Order of two Bloch levels at k = (1, 0, 0) in a base-centred monoclinic lattice with space group C2

A particle in the infinite continuum has H = −∇² + V, with

V = −0.5 C₁ − 0.6 C₂ − 0.3 C₃
C₁ = cos z
C₂ = cos x sin y
C₃ = cos(x − z) cos y

The coordinates are the phases bᵢ·r of the conventional cell's reciprocal basis, so ∇² = ∂x² + 0.5∂x∂z + 1.25∂y² + 1.5∂z², with energies in units of ħ²b₁²/2m. Reciprocal vectors G = (h, j, l) have integer entries with h + j even, and |G|² = h² + 0.5hl + 1.25j² + 1.5l².

At Bloch vector k = (1, 0, 0), sector A is odd under (x, y, z) → (−x, y, −z). Sector B is even under (−x, y, −z). Bound their lowest levels, E_A and E_B, and Δ = E_B − E_A.

Bounds are rounded outwards (lower ones down, upper ones up). Percentages, and bounds on Δ for this V, come from the printed numbers.

Term by term V ≥ −(0.5×1 + 0.6×1 + 0.3×1) = −1.4, and subdividing the cell proves V ≥ v = −1.18.

Sector A has symmetrized waves of kinetic energy 1, 2, 2.75, …, of which ten are needed.

function | kinetic energy t | mean square
f₁ = sin x | 1 | 1/2
f₂ = sin(x − z) | 2 | 1/2
f₃ = sin y sin z | 2.75 | 1/4
f₄ = cos y sin z | 2.75 | 1/4
f₅ = sin(x + z) | 3 | 1/2
f₆ = sin 2x sin y | 5.25 | 1/4
f₇ = sin(2x − z) sin y | 5.75 | 1/4
f₈ = sin(2x − z) cos y | 5.75 | 1/4
f₉ = sin(x − 2z) | 6 | 1/2
f₁₀ = sin(2x − 2z) cos y | 9.25 | 1/4

C₁f₁ = (1/2) f₂ + (1/2) f₅
C₂f₁ = (1/2) f₆
C₃f₁ = (1/2) f₄ + (1/2) f₈
Vf₁ = −0.25 f₂ − 0.15 f₄ − 0.25 f₅ − 0.3 f₆ − 0.15 f₈
C₁f₂ = (1/2) f₁ + (1/2) f₉
C₂f₂ = −(1/2) f₃ + (1/2) f₇
C₃f₂ = (1/2) f₁₀
Vf₂ = −0.25 f₁ + 0.3 f₃ − 0.3 f₇ − 0.25 f₉ − 0.15 f₁₀

So f₁ has energy θ = 1, and squared couplings (after normalization) w₂ = 0.25² = 0.0625, w₄ = 0.15²/2 = 0.01125, w₅ = 0.25² = 0.0625, w₆ = 0.3²/2 = 0.045 and w₈ = 0.15²/2 = 0.01125. Orthogonal to f₁ and f₂, H ≥ t + v ≥ 2.75 − 1.18 = 1.57. So E = 0.844 is a lower bound if the Schur complement of H − E on f₁ and f₂ is nonnegative. Each other function lowers that by at most the product of its couplings over t + v − E, which leaves 1/2 × [[a, b], [b, c]], with
a = 0.156 − 0.01125/0.726 − 0.0625/0.976 − 0.045/3.226 − 0.01125/3.726 ≥ 0.0594
c = 1.156 − 0.045/0.726 − 0.045/3.726 − 0.0625/3.976 − 0.01125/7.226 ≥ 1.0646
b = −0.25
As a > 0 and ac ≥ b², E_A ≥ 0.844. From above, f₁ + u f₂ has energy (1 − 0.5 u + 2 u²)/(1 + u²), and u = 0.24 gives E_A ≤ 0.941.

Sector B starts at t = 1, 1.25, 1.25, …, of which ten are needed.

function | t | mean square
g₁ = cos x | 1 | 1/2
g₂ = sin y | 1.25 | 1/2
g₃ = cos(x − z) | 2 | 1/2
g₄ = cos y cos z | 2.75 | 1/4
g₅ = sin y cos z | 2.75 | 1/4
g₆ = cos(x + z) | 3 | 1/2
g₇ = cos 2x sin y | 5.25 | 1/4
g₈ = cos(2x − z) cos y | 5.75 | 1/4
g₉ = cos x cos 2y | 6 | 1/4
g₁₀ = cos(x − z) sin 2y | 7 | 1/4

C₁g₁ = (1/2) g₃ + (1/2) g₆
C₂g₁ = (1/2) g₂ + (1/2) g₇
C₃g₁ = (1/2) g₄ + (1/2) g₈
Vg₁ = −0.3 g₂ − 0.25 g₃ − 0.15 g₄ − 0.25 g₆ − 0.3 g₇ − 0.15 g₈
C₁g₂ = g₅
C₂g₂ = (1/2) g₁ − (1/2) g₉
C₃g₂ = (1/2) g₁₀
Vg₂ = −0.3 g₁ − 0.5 g₅ + 0.3 g₉ − 0.15 g₁₀

Here θ = 1, and w₂ = 0.3² = 0.09, w₃ = 0.25² = 0.0625, w₄ = 0.15²/2 = 0.01125, w₆ = 0.25² = 0.0625, w₇ = 0.3²/2 = 0.045 and w₈ = 0.15²/2 = 0.01125. Keeping g₁ and g₂, with E = 0.06 below 1.25 − 1.18:
a = 0.94 − 0.0625/0.76 − 0.01125/1.51 − 0.0625/1.76 − 0.045/4.01 − 0.01125/4.51 ≥ 0.801
c = 1.19 − 0.125/1.51 − 0.045/4.76 − 0.01125/5.76 ≥ 1.095
b = −0.3
As a > 0 and ac ≥ b², E_B ≥ 0.06. From above, g₁ + u g₂ has energy (1 − 0.6 u + 1.25 u²)/(1 + u²), and u = 0.67 gives E_B ≤ 0.81.

So far −0.881 ≤ Δ ≤ −0.034, which already puts B lower. Now let P project on a sector's n functions of least kinetic energy, listed above or not. Ritz's upper bound ignores the rest. Schur's lower bound keeps the couplings to them, but lowers V to −1.18 among them. Aronszajn's lowers W = V + 1.18 ≥ 0 to WP(PWP)⁻¹PW, and also bounds the second level, which Temple's inequality needs.

sector | n | Ritz (upper) | Schur | Aronszajn | Temple | (upper − best lower)/splitting | time
A | 1 | 1.00 | 0.61 | 0.66 | −0.91 | 172% | 4 ms
A | 4 | 0.934 | 0.856 | 0.863 | 0.805 | 36% | 4 ms
A | 9 | 0.8940 | 0.8926 | 0.8926 | 0.8878 | 0.71% | 4 ms
A | 21 | 0.89305 | 0.89289 | 0.89289 | 0.89198 | 0.081% | 6 ms
A | 48 | 0.89291307 | 0.89291257 | 0.89291257 | 0.89290614 | 0.00025% | 10 ms
B | 1 | 1.00 | −0.03 | 0.05 | no bound | 481% | 4 ms
B | 3 | 0.81 | 0.51 | 0.57 | −0.94 | 122% | 4 ms
B | 7 | 0.709 | 0.692 | 0.692 | 0.564 | 8.6% | 4 ms
B | 16 | 0.69623 | 0.69541 | 0.69544 | 0.68515 | 0.40% | 5 ms
B | 38 | 0.6955380 | 0.6955296 | 0.6955297 | 0.6952992 | 0.0042% | 8 ms
B | 90 | 0.69553024 | 0.69553023 | 0.69553023 | 0.69553013 | 5.1×10⁻⁶% | 18 ms

Hence −0.19738284 ≤ Δ ≤ −0.19738233, and B is lower. Among all the levels at this k (uncertified), E_A is band 2 and E_B is band 1.

First-order perturbation theory gives Δ = 0, missing the splitting. Second order gives 1 − 0.0625/1 − 0.01125/1.75 − 0.0625/2 − 0.045/4.25 − 0.01125/4.75 ≈ 0.88686 for A, which is provably too low, by about 3.1% of |Δ|. For B it gives 1 − 0.09/0.25 − 0.0625/1 − 0.01125/1.75 − 0.0625/2 − 0.045/4.25 − 0.01125/4.75 ≈ 0.52686, which is provably too low, by about 85% of |Δ|.

With λV in place of V, the two unrounded second-order sums predict Δ ≈ −0.36 λ².

λ | predicted | certified Δ
−1 | −0.360 | [−0.198, −0.197]
0.25 | −0.0225 | [−0.0208, −0.0207]
0.5 | −0.0900 | [−0.0698, −0.0697]
1 | −0.360 | [−0.198, −0.197]
2 | −1.44 | [−0.480, −0.479]
4 | −5.76 | [−1.06, −1.05]